Hydrogen in a hard sphere with a field gradient

In atomic units and without spin, H = ½p² − 1/r − 9(2z² − x² − y²) in the continuum ball r < 1, with ψ = 0 at its wall. Enclose E, the lowest level with L_z = 0 and odd parity in z. Levels are counted within that sector.

Bounds are rounded outwards (lower ones and floors down, upper ones up). Gaps come from the printed numbers.

Split off U = −9(2z² − x² − y²), which is at least −18 in the ball. The rest separates, and local energies bound its first levels:
level | orbital | at least | with U = −18
1 | 2p | 8.22 | −9.78
2 | 4f | 22.89 | 4.89
3 | 3p | 27.47 | 9.47
4 | 6h | 42.37 | 24.37

Try f = r(1 − r)Y(1, 0), where Y(ℓ, m) are normalized spherical harmonics with Condon–Shortley signs.
  (2z² − x² − y²)Y(1, 0) = r²[(4/5)Y(1, 0) + (6√21/35)Y(3, 0)], and ⟨r²⟩ = 5/12.
With ⟨½p²⟩ = 21/2 and ⟨1/r⟩ = 7/4, E ≤ 10.5 − 1.75 − 3 ≤ 5.75, and the variance is 34.04. Temple's bound E ≥ ⟨H⟩ − variance/(ρ − ⟨H⟩) needs a floor ρ under level 2 but above ⟨H⟩, and 4.89 is too low.

To raise it, replace U by sU − 18(1 − s), so that every level rises with s. A floor ρ for one level then stays valid at larger s. There, each negative root of (H − ρ)v = μ(H − ρ)²v in a basis gives a floor ρ + 1/μ for one of the levels below (Lehmann). With 56 polynomials, and each s chosen beforehand from their Ritz values:
s | floor used | new floors, from level 1 | seconds, given the matrices
0.9 | 24.37 for level 4 | 3.50, 18.31, 23.89 | 0.003
1 | 23.89 for level 3 | 4.91, 19.74 | 0.003
With ρ = 19.74 as the floor for level 2, the single function f gives E ≥ 5.750 − 34.04/13.99 ≥ 3.3. Three orthogonal functions, each normalized, do better:
function | row of H | row of H² | coefficient
r(1 − r)Y(1, 0) | 5.750, 1.898, −3.256 | 67.100, 165.841, −102.825 | 30
r(1 − r)(r − 5/8)Y(1, 0) | 1.898, 27.603, −2.522 | 165.841, 1267.103, −173.030 | −5
r³(1 − r)Y(3, 0) | −3.256, −2.522, 23.356 | −102.825, −173.030, 940.516 | 1
That mixture has ⟨H⟩ ≈ 5148.891/926 ≈ 5.5604, ⟨H²⟩ ≈ 38816.591/926 ≈ 41.9186 and variance 11.00, so 4.78 ≤ E ≤ 5.57.

Lehmann's lower bound is Temple's for the best mixture. Here it and Ritz's upper bound use polynomials in r, x, y and z that vanish at the wall, and Δ ≈ 14.8 is the distance to level 2.
degree | functions | Lehmann from 19.74 | Ritz | gap/Δ | seconds, given the matrices
2 | 1 | 3.3 | 5.8 | 0.17 | 0.003
3 | 2 | 4.80 | 5.59 | 0.053 | 0.003
4 | 4 | 4.89 | 5.02 | 0.0088 | 0.005
5 | 6 | 4.908 | 4.930 | 0.0015 | 0.007
6 | 9 | 4.9120 | 4.9156 | 2.4e-4 | 0.006
8 | 16 | 4.912227 | 4.912324 | 6.6e-6 | 0.004
10 | 25 | 4.9122830 | 4.9122856 | 1.8e-7 | 0.004
The first floor, 4.89, is below E itself.

The best function has ⟨2z² − x² − y²⟩ ≈ 0.450 (f has 0.333), and its largest weights are 0.9611 on Y(1, 0), 0.0384 on Y(3, 0), 4.3e-4 on Y(5, 0) and 2.0e-6 on Y(7, 0) (uncertified).

Scaling the applied field:
factor | steps in s | level 2's floor before | after | lower | upper
0.1 | 1 | 21.09 | 22.65 | 7.9549 | 7.9550
0.3 | 1 | 17.49 | 21.65 | 7.3785 | 7.3786
0.7 | 1 | 10.29 | 20.82 | 6.0578 | 6.0579
1 | 2 | 4.89 | 19.74 | 4.9122 | 4.9123
1.3 | 2 | −0.51 | 17.69 | 3.6280 | 3.6281